The spin of four strongly repelling electrons on a pentagonal antiprism

The 10 sites have one orbital each, and the 20 bonds are 1–2–…–10, 1–3, 1–9, 1–10, 2–4, 2–10, 3–5, 4–6, 5–7, 6–8, 7–9 and 8–10. The Hamiltonian is H = −t Σ hᵢⱼ + U Σ nᵢ↑nᵢ↓, where hᵢⱼ = Σσ (c†ᵢσ cⱼσ + h.c.) hops along a bond. Here t = −1, so energies are in units of |t|.

This finite Hubbard model holds four electrons, and E(S) is its lowest energy with total spin S. Which spin does the ground state have at large U, and from which U on can that be proved?

Each U that suffices for the proof is rounded up (after a tiny safety margin that can shift even round values), as are bounds marked ≤. Ratios come from the printed numbers.

The one-electron levels are −2.23607 (twice), −1 (four times), 0, 2.23607 (twice) and 4. The fully polarized state fills the lowest four, for an energy of −6.4721 at any U. Let T be the hopping, P project on states with no doubly occupied site, and Q = 1 − P. At U = ∞ only PTP is left.

S | multiplets in P | in Q | lowest of T | lowest of PTP
0 | 420 | 405 | −8.9443 | −7.5065
1 | 630 | 360 | −7.7082 | −6.9908
2 | 210 | 0 | −6.4721 | −6.4721

The singlet wins at U = ∞, and since that state feels no repulsion, its energy E* ≈ −7.5065 is an upper bound at every U. For another spin, let γ be the height of PTP above E*, and κ the depth of T below E*, so that Q(H − E*)Q ≥ U − κ. With B = QTP, the Schur complement shows that this spin lies above E* once U > κ + ‖B(PTP − E*)⁻¹B†‖, and more crudely once U > κ + ‖B‖²/γ. For S = 1 the crude value is about 0.2017 + 18.667/0.5157. Keeping all of QHQ gives the exact U at which the spin passes E*. Each value is rounded up and verified (1.0 s in all), and covers every larger U. S = 2 has no states in Q, and stays above E*.

S | κ | γ | ‖B‖² | U that suffices: crude | with the resolvent | with all of QHQ
1 | 0.2017 | 0.5157 | 18.667 | 36.4 | 5.8 | 1.32

So the ground state is a singlet for every U ≥ 1.32. The crude test asks for 28 times that, and the resolvent for 4.4 times. The singlet's own energy is lower at finite U, and an upper bound found at one U holds for all smaller U. Using it in place of E* extends the proof a step at a time.

from U | E(0) ≤ | first other spin to reach it | proved down to U
1.32 | −8.5322 | none | 0

Together these prove S = 0 for all U ≥ 0. Uncertified values of E(S) − E*, for the spins that depend on U, are:

U | S = 0 | S = 1
0.5 | −1.256 | −0.112
1 | −1.107 | −0.039
2 | −0.882 | 0.071
5 | −0.529 | 0.243
10 | −0.310 | 0.353

Other electron numbers N < 10 go the same way, where no spin has over 2600 multiplets.

N | E* | other S | κ | γ | ‖B‖² | U with the resolvent | with all of QHQ
2 | −4.4721 (S = 1) | 0 | 0.0000 | 0.3946 | 16.00 | 4.48 | 0.01
3 | −5.9709 (S = 1/2) | 3/2 | −0.4988 | 0.4988 | 0.00 | 0 | 0